The 5fσ level of ClLi¹⁹⁺ at R = 3 bohr

An electron in ℝ³ has H = −½Δ − 17/r_A − 3/r_B in atomic units, with A and B fixed 3 apart. In ξ = (r_A+r_B)/3 and η = (r_B−r_A)/3, 5fσ has axial angular momentum m = 0, one node in ξ and 3 nodes in η. We enclose the 5fσ eigenvalue E.

Bounds are rounded outwards (lower ones down, upper ones up). Gaps and percentages come from the printed numbers, unless stated otherwise.

At R = 0 the level is the 5f state of charge 20, at −8. 2sσ, 3pσ, 4dσ and 5fσ never cross, so at large R they end at −289/8 (n = 2 on A), −289/18 (n = 3 on A), −289/32 (n = 4 on A) and −289/50 (n = 5 on A), 5fσ with parabolic numbers n₁ = 1, n₂ = 3. The multipole series −289/50 − 3/R − 45/(17R²) estimates −7.074, without proof.

With E = −(2/9)p², 2r_Ar_B(H−E) splits into
X = −∂(ξ²−1)∂ + p²(ξ²−1) − 60ξ on ξ > 1 and Y = −∂(1−η²)∂ + p²(1−η²) − 42η on |η| < 1.
Let α be X's second eigenvalue, and β Y's fourth. Both grow with p, and they cancel at the p of 5fσ. So any p and λ with α ≥ λ ≥ −β prove E ≥ −(2/9)p², and the reverse inequalities prove the reverse.

For a lower bound take p = 5.68 and λ = −38, and put ν = 60/2p = 375/71 and x = 11.36(ξ−1). Expand in Laguerre functions, f = e^(−x/2) Σ cₖLₖ(x). X is the diagonal 22.72(k+1/2) − ν(ν−1) − 60, plus D†D with D = x d/dx + x/2 − 304/71. D†D is a sum of squares that link neighbouring k. Dropping the squares that reach k ≥ 4 can only lower X + 38. It leaves a diagonal tail ≥ 57.6 and this form, exact in the proof and rounded here:
−33.25c₀² − 10.53c₁² + 12.19c₂² + 34.91c₃² + (4.282c₀ + c₁)² + (3.282c₁ + 2c₂)² + (2.282c₂ + 3c₃)².
Gaussian elimination, here and below on the exact form, gives the pivots −14.9 (c₀), 2.46 (c₁), 3.91 (c₂), 31.9 (c₃). Each negative one counts an eigenvalue under λ, and with one negative pivot, α ≥ −38.

On series Σ (2l+1)uₗPₗ(η) of Legendre polynomials, Y − 38 has the form Σ [(2l+1)(l²+l−80)uₗ² + 42(l+1)(uₗ−uₗ₊₁)² + 32.2624(l+1)(l+2)(uₗ−uₗ₊₂)²/(2l+3)]. Dropping the squares that reach l ≥ 11 leaves a tail ≥ 52 and this symmetric 11×11 band matrix:
l | diagonal | to l+1 | to l+2 | pivot
0 | −16.49 | −42 | −21.51 | −16.5
1 | −69.29 | −84 | −38.71 | 37.7
2 | −83.18 | −126 | −55.31 | −77.8
3 | −71.59 | −168 | −71.69 | 202
4 | −18.70 | −210 | −87.99 | 4.44
5 | 87.93 | −252 | −104.2 | −11874
6 | 260.4 | −294 | −120.4 | 469
7 | 510.9 | −336 | −136.6 | 377
8 | 851.3 | −378 | −152.8 | 394
9 | 1125 | −420 | – | 379
10 | 1203 | – | – | 120
With 3 negative pivots, β ≥ 38 and E ≥ −(2/9)(5.68)² ≥ −7.17.

For an upper bound keep every square, but set the coefficients with k ≥ 4 or l ≥ 11 to zero, which can only raise α and β. At p = 5.61, λ = −38.2 and ν = 1000/187, X + 38.2 gives
−33.83c₀² − 11.39c₁² + 11.05c₂² + 33.49c₃² + (4.348c₀ + c₁)² + (3.348c₁ + 2c₂)² + (2.348c₂ + 3c₃)² + (1.348c₃)²,
with pivots −14.9 (c₀), 2.08 (c₁), −0.953 (c₂), 96.3 (c₃), so α < −38.2. Y − 38.2 gives Σ [(2l+1)(l²+l−80.2)uₗ² + 42(l+1)(uₗ−uₗ₊₁)² + 31.4721(l+1)(l+2)(uₗ−uₗ₊₂)²/(2l+3)]:
l | diagonal | to l+1 | to l+2 | pivot
0 | −17.22 | −42 | −20.98 | −17.2
1 | −70.83 | −84 | −37.77 | 31.6
2 | −86.07 | −126 | −53.95 | −94.6
3 | −75.70 | −168 | −69.94 | 168
4 | −24.01 | −210 | −85.83 | −25.7
5 | 81.42 | −252 | −101.7 | 2311
6 | 252.7 | −294 | −117.5 | 407
7 | 502.0 | −336 | −133.3 | 319
8 | 841.2 | −378 | −149.1 | 271
9 | 1282 | −420 | – | 105
10 | 1838 | – | – | −3225
With 4 negative pivots, β < 38.2 and E < −6.99.

Keeping N Laguerre and L Legendre terms, and tuning p, gives these bounds on E. The spreads are the distances between the two bounds on α, and on β, at the true p.
N | L | α spread | β spread | lower | upper | gap/(−E) | time
0 | 0 | – | – | −52.2 | none | – | 20 ms
3 | 5 | 0.6 | 47 | −17.3 | −5.5 | 167% | 10 ms
3 | 7 | 0.6 | 27 | −10.7 | −6.2 | 64% | 10 ms
3 | 9 | 0.6 | 4 | −7.56 | −6.86 | 9.9% | 10 ms
4 | 11 | 0.004 | 0.5 | −7.116 | −7.045 | 1.0% | 10 ms
4 | 13 | 0.004 | 0.01 | −7.0577 | −7.0556 | 0.030% | 10 ms
5 | 15 | 1×10⁻⁶ | 8×10⁻⁵ | −7.055941 | −7.055929 | 0.00017% | 10 ms
5 | 17 | 1×10⁻⁶ | 3×10⁻⁷ | −7.05593008 | −7.05592985 | 3.3×10⁻⁶% | 10 ms
The first row, with no squares, solves 6p + 30/p − 900/p² = 90. With long cuts but one whole group of squares omitted, the bound is −19.5 without 42(1−η) (176% too low), −16.0 without p²(1−η²) (127% too low) and −8.33 without D†D (18% too low). The estimate −7.074 was 0.26% too low.

Uncertified, the eigenfunctions of X and Y for 5fσ have ⟨ξ⟩ = 1.336, ⟨ξ²⟩ = 1.860, ⟨η⟩ = 0.250 and ⟨η²⟩ = 0.256. So ⟨1/r_A⟩ = (2/3)(1.336 + 0.250)/(1.860 − 0.256) = 0.659, ⟨1/r_B⟩ = (2/3)(1.336 − 0.250)/(1.860 − 0.256) = 0.451. Their unrounded values give ⟨−½Δ⟩ = 5.51 and, by the virial theorem, dE/dR = 0.52.

Changing B's charge at R = 3, cuts that reach a gap of 0.01% before rounding give:
Z_B | p | N | L | E
0 | 5.1 | 4 | 14 | [−5.7804, −5.7799]
0.75 | 5.2 | 4 | 14 | [−6.0880, −6.0874]
1.5 | 5.4 | 4 | 14 | [−6.4023, −6.4016]
2.25 | 5.5 | 4 | 14 | [−6.7244, −6.7236]
3 | 5.6 | 5 | 14 | [−7.0561, −7.0559]
3.75 | 5.8 | 5 | 14 | [−7.4038, −7.4035]
4.5 | 5.9 | 5 | 14 | [−7.7905, −7.7903]